The order of the low levels of Be₂H⁷⁺ (isosceles triangle with apex angle 45°, R = 0.8 bohr)

Two electrons move in the continuum around fixed nuclei: Be(1) and Be(2) are each a distance R from H, at an angle of 45°, where R = 0.8. In atomic units Ĥ = h₁ + h₂ + 1/r₁₂, with h = −∇²/2 − 4/r_Be(1) − 1/r_H − 4/r_Be(2). Energies omit the nuclear repulsion, 16/0.6123 + 2·4/0.8 ≈ 36.131. The point group is C2v, with Be(1) at (0, 0.31, −0.08), H at (0, 0, 0.66) and Be(2) at (0, −0.31, −0.08). Levels are numbered 1¹A₁, 2¹A₁, … in each sector. How much of their order can be proved?

Bounds are rounded outwards (lower ones down, upper ones up). Gaps come from the printed numbers.

The states of h below −1.88 are counted by the eigenvalues above 1 of its Birman–Schwinger kernel. Expanding that in 1950 Sturmians, with a bound on the rest, shows that eigenvalue number 31 is at most 0.955, so there are only 30: 13×a₁ + 7×b₂ + 7×b₁ + 3×a₂. Gaussian orbitals |i⟩ approximate those, and 4×a₁ + 2×b₂ + a₂ + 2×b₁ more allow for correlation. Bounds on their residuals prove h ≥ Σ eᵢ|i⟩⟨i| − 1.88(1 − P), where P projects on all 39. These are the main ones used below, with their radius about the centre of charge, their mean inverse distance from each kind of centre (which shows where they sit) and their e:

orbital | √⟨r²⟩ | ⟨1/r_Be(1)⟩ | ⟨1/r_H⟩ | e
1a₁ | 0.434 | 3.06 | 1.33 | −17.371
1b₂ | 0.556 | 2.96 | 1.20 | −12.236
2a₁ | 0.790 | 1.46 | 1.95 | −8.228
1b₁ | 0.816 | 1.46 | 1.10 | −7.614
3a₁ | 1.1 | 1.22 | 0.90 | −6.353
2b₂ | 1.3 | 1.08 | 0.93 | −4.901
4a₁ | 1.1 | 1.17 | 1.05 | −4.891
3b₂ | 1.3 | 1.00 | 0.82 | −4.511
1a₂ | 1.3 | 0.99 | 0.81 | −4.435

Without repulsion a configuration has its bare energy, the sum of its e. A state with an electron outside P is only known to lie above −17.371 − 1.88 = −19.251, a ceiling on every bound from these orbitals. Bazley's projection restores part of the repulsion: by Cauchy–Schwarz, 1/r₁₂ is at least the operator that is (Q r₁₂ Q)⁻¹ on a set Q of configurations and 0 elsewhere, so that replacement lowers every level. Here Q holds all 1521 products, and the true Ĥ in the same space gives upper bounds (45 s). Each gap is relative to the level's distance below the one-electron ion at −17.368.

level | leading configuration (uncertified) | its bare energy | lower | upper | gap
1¹A₁ | (1a₁)² 99% | −17.371 − 17.371 = −34.742 | −32.597 | −32.453 | 0.95%
1³B₂ | 1a₁ 1b₂ over 99% | −17.371 − 12.236 = −29.607 | −28.181 | −28.148 | 0.31%
1¹B₂ | 1a₁ 1b₂ 98% | −17.371 − 12.236 = −29.607 | −27.227 | −26.980 | 2.6%
1³A₁ | 1a₁ 2a₁ 99% | −17.371 − 8.228 = −25.599 | −24.360 | −24.332 | 0.40%
2¹A₁ | 1a₁ 2a₁ 98% | −17.371 − 8.228 = −25.599 | −24.144 | −24.067 | 1.1%
1³B₁ | 1a₁ 1b₁ 99% | −17.371 − 7.614 = −24.985 | −23.742 | −23.715 | 0.43%
1¹B₁ | 1a₁ 1b₁ 98% | −17.371 − 7.614 = −24.985 | −23.539 | −23.463 | 1.2%
2³A₁ | 1a₁ 3a₁ 99% | −17.371 − 6.353 = −23.724 | −22.736 | −22.718 | 0.34%
3¹A₁ | 1a₁ 3a₁ 60% | −17.371 − 6.353 = −23.724 | −22.690 | −22.591 | 1.9%
4¹A₁ | (1b₂)² 58% | −12.236 − 12.236 = −24.472 | −22.592 | −22.465 | 2.5%
2³B₂ | 1a₁ 2b₂ 97% | −17.371 − 4.901 = −22.272 | −21.433 | −21.407 | 0.64%
2¹B₂ | 1a₁ 2b₂ 96% | −17.371 − 4.901 = −22.272 | −21.370 | −21.309 | 1.5%
3³A₁ | 1a₁ 4a₁ 98% | −17.371 − 4.891 = −22.262 | −21.285 | −21.236 | 1.3%
5¹A₁ | 1a₁ 4a₁ 92% | −17.371 − 4.891 = −22.262 | −21.222 | −21.128 | 2.5%
3³B₂ | 1a₁ 3b₂ 97% | −17.371 − 4.511 = −21.882 | −21.013 | −20.976 | 1.0%
3¹B₂ | 1a₁ 3b₂ 96% | −17.371 − 4.511 = −21.882 | −20.998 | −20.951 | 1.3%
1³A₂ | 1a₁ 1a₂ 98% | −17.371 − 4.435 = −21.806 | −20.934 | −20.896 | 1.1%
1¹A₂ | 1a₁ 1a₂ 97% | −17.371 − 4.435 = −21.806 | −20.924 | −20.879 | 1.3%

The same calculation puts every other level at −20.813 or above, so exactly 10·1 + 8·3 = 34 states lie lower, counting each level's spin and spatial degeneracy. The proved order is 1¹A₁ < 1³B₂ < 1¹B₂ < 1³A₁ < 2¹A₁ < 1³B₁ < 1¹B₁ < 2³A₁ < {3¹A₁, 4¹A₁} < 2³B₂ < 2¹B₂ < 3³A₁ < 5¹A₁ < {3³B₂, 3¹B₂} < {1³A₂, 1¹A₂}, with overlapping enclosures in braces. Repulsion puts 2³A₁ below 4¹A₁, although 1a₁ 3a₁ starts 0.748 above (1b₂)².

Separate Temple–Lehmann bounds with correlated Gaussians narrow 1¹A₁ to [−32.46002876, −32.46001915], 1³B₂ to [−28.1494403, −28.1494236], 1¹B₂ to [−26.9964316, −26.9963894], 2¹A₁ to [−24.0779, −24.0741], 3¹A₁ to [−22.6026, −22.5968] and 4¹A₁ to [−22.4840, −22.4775]. That sharpens the order to 1¹A₁ < 1³B₂ < 1¹B₂ < 1³A₁ < 2¹A₁ < 1³B₁ < 1¹B₁ < 2³A₁ < 3¹A₁ < 4¹A₁ < 2³B₂ < 2¹B₂ < 3³A₁ < 5¹A₁ < {3³B₂, 3¹B₂} < {1³A₂, 1¹A₂}.

Where one configuration makes up at least half of both a triplet and a singlet of the same symmetry, the best of these enclosures test Hund's rule. The means are those of the pure configuration in each spin:

configuration | levels | ⟨r₁₂⟩ | ⟨1/r₁₂⟩ | singlet − triplet | lower level
1a₁ 1b₂ | 1³B₂, 1¹B₂ | 0.774, 0.495 | 1.47, 2.75 | [1.1529920, 1.1530509] | triplet
1a₁ 2a₁ | 1³A₁, 2¹A₁ | 0.900, 0.801 | 1.29, 1.61 | [0.2541, 0.2859] | triplet
1a₁ 1b₁ | 1³B₁, 1¹B₁ | 0.901, 0.804 | 1.30, 1.61 | [0.176, 0.279] | triplet
1a₁ 3a₁ | 2³A₁, 3¹A₁ | 1.13, 1.10 | 1.03, 1.24 | [0.1154, 0.1392] | triplet
1a₁ 2b₂ | 2³B₂, 2¹B₂ | 1.34, 1.33 | 0.893, 1.01 | [0.037, 0.124] | triplet
1a₁ 4a₁ | 3³A₁, 5¹A₁ | 1.13, 1.11 | 1.07, 1.17 | [0.014, 0.157] | triplet
1a₁ 3b₂ | 3³B₂, 3¹B₂ | 1.27, 1.27 | 0.936, 0.993 | [−0.022, 0.062] | undecided
1a₁ 1a₂ | 1³A₂, 1¹A₂ | 1.25, 1.25 | 0.948, 0.994 | [−0.028, 0.055] | undecided